Eight pairs in 12 levels of a triaxial oscillator, with constant pairing

A grain has 12 twofold levels at ε₁, …, ε₁₂ = 0, 1.1, 1.1, 3.3, 4.4, 4.4, 5.5, 6.6, 7.7, 7.7, 8.8, 11. With b_i† creating a pair in level i and n_i = b_i†b_i = 0 or 1, H = Σ 2ε_i n_i − Σ G_ij b_i†b_j, where G_ij = 0.5 for all i and j. Bound the lowest energy E of 16 electrons that are all paired (495 states).

After allowing for any numerical error, bounds are rounded outwards (lower ones down, upper ones up). Gaps come from the printed numbers.

The best single filling of eight levels gives E ≤ 52.8 − 4 = 48.8. Second-order perturbation theory lowers that by 0.5²/2.2 + 0.5²/2.2 + 0.5²/4.4 + 0.5²/4.4 + … (32 terms) ≈ 1.020, to 47.780, which the bounds below show to be over E. ⟨H⟩ is linear in the positive matrix P_ij = ⟨b_i†b_j⟩ of trace 8, and a single pair's energies are ≥ −1.34, 1.18, 2.19, 5.85, 7.92, …, so E ≥ 8·(−1.34) = −10.72. Yang's cap of 8·5/12 = 10/3 on P's eigenvalues gives E ≥ (10/3)·(−1.34) + (10/3)·1.18 + (4/3)·2.19 ≥ 2.38.

Projected BCS gives E ≤ 46.436 and diagonalization gives E ≤ 46.377, a gain of 2.423 on the single filling, and gaps are shares of that. Minimizing ⟨H⟩ under more and more conditions that every state obeys (⪰ 0 marks a Gram matrix) gives lower bounds:
(1) P ⪰ 0, ⟨n_i⟩ ≤ 1 and Σ⟨n_i⟩ = 8 (78 moments, 30 ms): E ≥ 12.900, gap 1382%. This optimum has |P(1,2)| = 1.00, above √((1 − ⟨n₁⟩)(1 − ⟨n₂⟩)) = √((1 − 1.00)(1 − 1.00)), which (2) forbids.
(2) Holes, ⟨b_i b_j†⟩ ⪰ 0 (78 moments, 30 ms): E ≥ 44.497, gap 78%.
(3) Positive density matrices for all 66 sets of two levels (144 moments, 0.2 s): E ≥ 44.497, no gain to these digits.
(4) ⟨n_i n_j⟩ ⪰ 0 and Σ_j ⟨n_i n_j⟩ = 8⟨n_i⟩ (144 moments, 0.2 s): E ≥ 46.255, gap 5.0%.
(5) The 24 matrices ⟨m b_i†b_j + (1 − m) b_j b_i†⟩ ⪰ 0, with m = n_k or 1 − n_k and i, j ≠ k (144 moments, 0.3 s): E ≥ 46.255, no gain to these digits.
(6) Both halves of (5) separately, with Σ_(k≠i,j) ⟨n_k b_i†b_j⟩ = 7 P_ij for i ≠ j (804 moments, 0.8 s): E ≥ 46.270, gap 4.4%.
At (5), dropping (2) gives 46.194, (3) gives 44.817 and (4) gives 45.709.

Some of the moments at some of these optima (uncertified), beside the trial states':
optimum | (1) | (2) | (4) | (6) | projected BCS | diagonalization
⟨n₁⟩ | 1.00 | 0.96 | 0.98 | 0.98 | 0.98 | 0.98
⟨n₅⟩ | 1.00 | 0.80 | 0.93 | 0.93 | 0.93 | 0.93
⟨n₆⟩ | 1.00 | 0.80 | 0.93 | 0.93 | 0.93 | 0.93
⟨n₇⟩ | 0.86 | 0.55 | 0.86 | 0.86 | 0.86 | 0.87
⟨n₈⟩ | 0.41 | 0.50 | 0.70 | 0.70 | 0.69 | 0.69
⟨n₉⟩ | 0.24 | 0.50 | 0.26 | 0.26 | 0.26 | 0.26
⟨n₁₀⟩ | 0.24 | 0.50 | 0.26 | 0.26 | 0.26 | 0.26
⟨n₁₁⟩ | 0.16 | 0.47 | 0.12 | 0.12 | 0.13 | 0.12
⟨n₁₂⟩ | 0.08 | 0.13 | 0.05 | 0.05 | 0.05 | 0.04
P(8,1) | 0.64 | 0.13 | 0.06 | 0.06 | 0.06 | 0.06
P(8,7) | 0.60 | 0.47 | 0.15 | 0.16 | 0.18 | 0.17
P(8,9) | 0.32 | 0.50 | 0.32 | 0.31 | 0.28 | 0.29
P(8,10) | 0.32 | 0.50 | 0.32 | 0.31 | 0.28 | 0.29
P(8,12) | 0.19 | 0.25 | 0.12 | 0.12 | 0.13 | 0.12
P's top eigenvalue | 8.00 | 3.41 | 1.86 | 1.86 | 1.83 | 1.83

So E is 46.270 to 46.377, with the lower bound from step (6), whose own certificate isn't printed. Other sectors are bounded by separate runs of step (6) and of the trial states. With levels 8 and 9 blocked by single electrons (energy 6.6 + 7.7) and seven pairs in the rest, the total is 49.593 to 49.605. Breaking that pair changes the energy by 3.216 to 3.335, against 1.1 without interaction. With levels 7 and 9 blocked by single electrons (energy 5.5 + 7.7) and seven pairs in the rest, the total is 50.496 to 50.517. Breaking that pair changes the energy by 4.119 to 4.247, against 2.2 without interaction.